Torsional levels of chloro(chlorodifluoromethyl)silane

Let φ be the Cl–C–Si–Cl dihedral angle of chloro(chlorodifluoromethyl)silane (SMILES FC(F)(Cl)[SiH2]Cl). In cm⁻¹, on 2π-periodic functions,

H = −(d/dφ)F(d/dφ) + V, F = 0.383 + 0.024 cos φ + 0.025 cos 2φ,
V = 612 + 109 cos φ − 27 cos 2φ + 475 cos 3φ − cos 4φ.

V was fitted to MP2/def2-TZVP energies along a relaxed scan (rms error 5 cm⁻¹), and F to the inverse reduced moment of inertia; the rounded numbers define H. Let E₀ < E₁ < … be the levels whose states are even in φ. Bound the ground level E₀ and the spacings above it, and find what they prove about the shape of chloro(chlorodifluoromethyl)silane. All claims are about this model, not about experiment.

Bounds, including derived ones, the tabulated min U and any figure marked "at least", are rounded outwards (lower ones down, upper ones up). Percentages come from the printed numbers.

Between 0° and 180°, V peaks at 0° (1168.0) and 118° (1048.7). The well at 61° has V = 205.186 and V″ = 4155.17, so its harmonic quantum is √(2·0.381715·4155.17) = 56.322 and its harmonic ground level 233.347. The well at 180° has V = 0.000 and V″ = 4508.00, so its harmonic quantum is √(2·0.384000·4508.00) = 58.840 and its harmonic ground level 29.420.

For any S(φ), Barta's inequality with exp S gives E₀ ≥ min U, where U = V − (FS′)′ − FS′². A cosine series S makes U a polynomial in cos φ, whose minimum is checked by Sturm's theorem.

S = −25 cos φ gives U ≈ 496.2 + 96.0 cos φ + 84.3 cos 2φ + 477.8 cos 3φ + 2.9 cos 4φ, with the minima 17.4 at 63° and 9.6 at 180°.

S = −38.35 cos φ + 9.4 cos 2φ gives a U with the minima 29.3551 at 72° and 29.1444 at 175°.

S = −37.529707 cos φ + 11.9624543 cos 2φ + 1.04290754 cos 3φ gives a U with the minima 29.453331 at 95°, 29.181449 at 172° and 29.181449 at 180°.

cosines in S | best min U found | distance to the upper bound 29.181472, relative to the zero-point energy 29.2 | time
1 | 9.6 | 67% | 70 ms
2 | 29.144 | 0.13% | 100 ms
3 | 29.181448 | 8.2×10⁻⁵% | 300 ms

Excited levels need another argument. Keep cos mφ for m ≤ M. Within the omitted waves H ≥ 0.355m², and only the first 4 of them couple back, so a finite matrix bounds every level from below. That floor passes E₂ only from m ≈ √(233.1/0.355) = 25.6. The upper ends are Ritz values, and the results after this table use M = 56. Rows that would repeat the one above are left out.

M | E₀ | E₂ | time
8 | [−109, 62] | [−37, 391] | 9 ms
16 | [−34, 32] | [38, 235] | 10 ms
24 | [28.97, 29.22] | [145, 234] | 20 ms
32 | [29.18125, 29.18160] | [233.1378, 233.1392] | 30 ms
40 | [29.181470, 29.181472] | [233.139050, 233.139051] | 40 ms
48 | [29.181471, 29.181472] | [233.139050, 233.139051] | 50 ms

In this table Barta's bound with 3 cosines is passed at M = 40. The lowest harmonic level, 29.420, is too high by at least 0.23.

With E₁ in [144.1917, 144.1918], the spacing E₁ − E₀ is 115.01 to 115.02. The same truncation works in the other sector, where the bounds are subtracted before rounding. Among sin mφ, the lowest level is 57.955 to 57.956 above E₀. E₀ is about 1019.5 below the lowest peak, at 118°.

Which levels belong to the well at 61°? A Ritz vector's residual, over the certified distance to the neighbouring levels, bounds the error in any probability (Davis–Kahan), here by 6×10⁻⁷. The weights from 0° to 118°, with its symmetric images, are:

level | energy | weight
E₀ | [29.181471, 29.181472] | ≤ 0.001
E₁ | [144.1917, 144.1918] | ≤ 0.001
E₂ | [233.139050, 233.139051] | ≥ 0.999

So E₂ is the first of these levels to lie mostly in that range, and it is below the well's rim, 1048.7. That conformer of chloro(chlorodifluoromethyl)silane is 203.95 to 203.96 cm⁻¹ above the ground level. Against the well at 180°, the minima alone would say 205.19, and the harmonic levels 203.93.

Gaps and ratios use the printed bounds unless stated. Intermediate decimals and uncertified values are each rounded from full precision.